Local-energy lower bounds in the singlet M = 0⁻ sector of charges −1, −1, +3/2 with masses 1, 1, 0.5 in a plane

Particles 1, 2 and 3 have charges −1, −1, +3/2 and masses 1, 1, 0.5, and move in a continuous plane, with 1/r potentials. The first two are identical, with spin ½. With ħ = 1,
H = p₁²/2 + p₂²/2 + p₃² − 1.5/r₁ − 1.5/r₂ + 1/r₁₂,
where r₁ and r₂ are measured from particle 3 and p₃ = −p₁ − p₂.
The singlet M = 0⁻ sector has angular momentum 0, odd parity under reflection and symmetry in the positions of 1 and 2. It has no s orbitals, so its continuum starts at E∞ = −1/6, the 2p energy of the pair (1, 3), whose reduced mass is 1/3. Bound the bottom E₁ of its spectrum from below without knowing any higher level, with gaps relative to the binding energy B = E∞ − E₁.

Bounds and the final range are rounded outwards (lower ends down, upper ends up). Gaps come from the printed numbers.

Barta's inequality. Every function of the sector is A times a function of r₁, r₂, r₁₂, with A = x₁y₂ − y₁x₂. Exchange symmetry forces a node on r₁ = r₂. Take φ = N exp(−S) with N = A(r₂² − r₁²), which needn't be normalizable. Writing ψ = φf gives ⟨H⟩ = ∫ |φ|² Σᵢ|∇ᵢf|²/(2mᵢ) + ⟨Hφ/φ⟩, so E₁ is at least the infimum of the local energy Hφ/φ = V + Σᵢ(ΔᵢS − |∇ᵢS|² + 2∇ᵢS·∇ᵢN/N)/(2mᵢ), as the kinetic energy annihilates N. The poles of the potential V cancel if S's slope in each distance is exactly that pair's reduced mass times its attraction, divided by ½ (in a plane) plus the order of N's zero where that pair meets, here (1/3) × 1.5/1.5 and −0.5 × 1/2.5. That gives S₀ = (1/3)r₁ + (1/3)r₂ − 0.2r₁₂ and, with θᵢ the angle at particle i,
Hφ/φ = −28/75 + (1/15) cos θ₁ + (1/15) cos θ₂ − (2/9) cos θ₃ + (2 + (4/3) cos θ₃)/(r₁ + r₂),
whose last term is positive and vanishes far out. The rest is least on a straight line, since a stationary triangle would need all three cosines' coefficients to share a strict sign. With particle 1, 2 or 3 in the middle it is −134/225, −134/225 or −4/225, so E₁ ≥ −134/225. Dropping the repulsion and p₃² gives −0.68, which is worse. From above, 142 Hylleraas terms give E₁ ≤ −0.1800798, which sets the scale B ≈ 0.01341.

Cubic corrections. Take S = S₀ + P/(ℓ² + r₁² + r₂²) with ℓ = 20, where the cubic P leaves those slopes unchanged wherever two particles meet. Hφ/φ is concave in P, so the best P solves a convex problem. Its terms were dropped one at a time, always the one least missed on a sample of triangles. The table admits them in the reverse order, and gives the best bound so far:
term added | E₁ ≥ | gap/B
(r₁³ + r₂³) | −0.386 | 15
(r₁ + r₂)(r₁r₂ − r₁₂²) | −0.302 | 9.1
[r₁r₂(r₁ + r₂ − r₁₂) + r₁₂(r₁² + r₂²)/2] | −0.296 | 8.6
r₁₂³ | −0.2618 | 6.1
r₁₂² | −0.236 | 4.2
(r₁² + r₂²) | −0.2349 | 4.1
With all the terms, ℓ = 7 gives −0.2615, ℓ = 50 gives −0.2693 and ℓ = 100 gives −0.303.

Certificates. Clearing denominators turns Hφ/φ − E into a polynomial of degree 12, and its Bernstein coefficients are checked to be nonnegative on boxes of size and shape that cover all triangles, however large. With P's coefficients rounded, which can cost a little,
P = −0.36(r₁³ + r₂³) proves E₁ ≥ −0.387;
P = −0.2(r₁³ + r₂³) − 0.12(r₁ + r₂)(r₁r₂ − r₁₂²) proves E₁ ≥ −0.305;
P = 1.48r₁₂² − 0.27(r₁³ + r₂³) − 0.136r₁₂³ − 0.247(r₁ + r₂)(r₁r₂ − r₁₂²) + 0.245[r₁r₂(r₁ + r₂ − r₁₂) + r₁₂(r₁² + r₂²)/2] proves E₁ ≥ −0.2363. On a few triangles, the local energy of S₀ compares as follows with that for the last P, whose three parts use the unrounded slopes:
r₁, r₂, r₁₂ | Hφ/φ for S₀ | S's three slopes | V | terms linear in S | quadratic term | Hφ/φ
7, 14, 7 | −0.437 | 0.288, 0.159, −0.0770 | −0.179 | 0.251 | −0.269 | −0.197
7, 14, 14 | −0.243 | 0.302, 0.187, −0.0253 | −0.250 | 0.249 | −0.212 | −0.213
7, 35, 28 | −0.516 | 0.322, 0.0376, 0.0628 | −0.221 | 0.247 | −0.168 | −0.142
14, 21, 28 | −0.166 | 0.270, 0.148, 0.0441 | −0.143 | 0.055 | −0.138 | −0.226
21, 28, 35 | −0.239 | 0.220, 0.110, 0.0812 | −0.0964 | 0.0201 | −0.1153 | −0.1916
42, 56, 70 | −0.260 | 0.205, 0.0734, 0.106 | −0.0482 | 0.0003 | −0.1015 | −0.1494

What holds the cubic bound down at ℓ = 20. The dual optimum (uncertified) is a distribution over the triangles where Hφ/φ is least, here with r₁ ≤ r₂. Each row merges nearby triangles and shows the heaviest:
weight | r₁, r₂, r₁₂
39% | 16.5, 44.1, 56.6
23% | infinitely large, as ≈ 0 : 1.00 : 1.00 (flat)
20% | 6.47, 6.47, ≈ 0 (flat)
14% | ≈ 0, 15.0, 15.0 (flat)
4% | infinitely large, as 1.00 : 1.00 : ≈ 0 (flat)
< 1% | all others

Higher degrees. Take S = S₀ + P/(ℓ² + r₁² + r₂²)ⁿ, with P of degree 2n + 1 and ℓ from a coarse scan:
n | coefficients | ℓ | E₁ ≥ | gap/B | seconds
1 | 6 | 20 | −0.2349 | 4.1 | 0.3
2 | 23 | 40 | −0.18325 | 0.24 | 2
3 | 55 | 20 | −0.180445 | 0.027 | 7
4 | 106 | 20 | −0.1801196 | 0.0030 | 40
So −0.1801196 ≤ E₁ ≤ −0.1800798. The binding energy lies between 0.0134131 and 0.0134530.